Entropy of multiple bonds with restricted valence on the square lattice

Each edge of the infinite square lattice has a bond order from 0 to 3, and the four orders at a vertex must sum to 1. All such assignments have weight 1. Bound κ = lim Z^(1/N), where Z sums these weights on a rectangle of N vertices, with the outgoing edges free. The entropy per vertex is ln κ.

Bounds are rounded outwards (lower ones down, upper ones up), and the gaps between them come from the printed numbers.

Let λₙ and μₙ be the growth factors of Z per row on an open strip and on a cylinder, with rows of n vertices. Building Z column by column instead uses a matrix S that is symmetric, because the weights are mirror symmetric. Rayleigh's principle for S, with half of a strip as trial vector, gives κ^(n−m) ≥ λₙ/λₘ for even m < n, and tr Sⁿ gives κⁿ ≤ μₙ for even n (Calkin–Wilf).

Each growth factor is the top eigenvalue of a transfer matrix T, in which a row stands for the n edges that lead to the next. Rows equivalent under spatial symmetry or exchanging 2 with 3 form one class. Entry (i, j) sums the weights of all rows of class j that can follow one of class i. Rows that are forbidden, or that nothing can follow, are left out.

With no vertices a row is one free edge, so λ₀ = 4.
Strip of 1, on 0, 1: T = [2 1; 1 0], so λ₁ = 1 + √2 ≈ 2.4142.
Strip of 2, on 00, 01, 11: T = [2 2 1; 1 1 0; 1 0 0] has the characteristic factor x³ − 3x² − x + 1, so λ₂ ≈ 3.2143.
Cylinder of 2, joined both ways round, on 00, 01, 11: T = [2 0 1; 0 1 0; 1 0 0] has the characteristic factor x² − 2x − 1, so μ₂ = 1 + √2 ≈ 2.4142.
Strip of 3, on 000, 001, 010, 011, 101, 111: T = [2 2 1 2 0 1; 1 0 1 1 0 0; 1 2 0 0 1 0; 1 1 0 0 0 0; 0 0 1 0 0 0; 1 0 0 0 0 0] has the characteristic factor x⁴ − 2x³ − 9x² − 2x + 1, so λ₃ ≈ 4.2276.
Cylinder of 3, on 000, 001, 011, 111: T = [0 3 0 1; 1 0 1 0; 0 1 0 0; 1 0 0 0] has the characteristic factor x⁴ − 5x² + 1, so μ₃ ≈ 2.1889.
Cylinder of 4, on 0000, 0001, 0011, 0101, 0111, 1111: T = [2 0 4 0 0 1; 0 2 0 0 1 0; 1 0 1 0 0 0; 0 0 0 1 0 0; 0 1 0 0 0 0; 1 0 0 0 0 0] has the characteristic factor x² − 4x + 1, so μ₄ = 2 + √3 ≈ 3.7321.

Each eigenvalue lies between a Rayleigh quotient and the largest ratio (Tv)ᵢ/vᵢ of a positive vector (Collatz–Wielandt), and what follows uses those enclosures unrounded, or the exact values. The table takes the best m, and gives the least gap so far in ln κ over the entropy, Δ ≈ 0.30 per vertex.
n | m | κ ≥ | κ ≤ | gap/Δ | time
1 | 0 | 0.6035 | – | – | <0.01 s
2 | 0 | 0.8964 | 1.5538 | 183% | <0.01 s
3 | 2 | 1.3152 | – | 56% | <0.01 s
4 | 2 | 1.3235 | 1.3900 | 16% | <0.01 s
5 | 4 | 1.3308 | – | 15% | <0.01 s
6 | 4 | 1.3328 | 1.3598 | 6.7% | 0.01 s
7 | 6 | 1.3347 | – | 6.2% | 0.01 s
8 | 6 | 1.3355 | 1.3501 | 3.6% | 0.7 s
9 | 8 | 1.3362 | – | 3.4% | 1 s

Parity matters here: μ₃^(1/3) = 1.298 is below κ. The trial vector may also weight the states 0, 1, 2, 3 along each side of the strip: (2, 1, 0, 0) lifts √(λ₂/λ₀) from 0.8964 to 1.3114, and (3, 1, 2, 2) lifts √(λ₄/λ₂) from 1.3235 to 1.3313.

Altogether 1.3362 ≤ κ ≤ 1.3501, so 0.289 ≤ ln κ ≤ 0.301. With activities exp(∓0.5/2) for state 1, μ₈ gives κ ≤ 1.1914 and κ ≤ 1.5298. By convexity, with κ ≥ 1.3362, its share ρ of the edges obeys 0.229 ≤ ρ ≤ 0.271.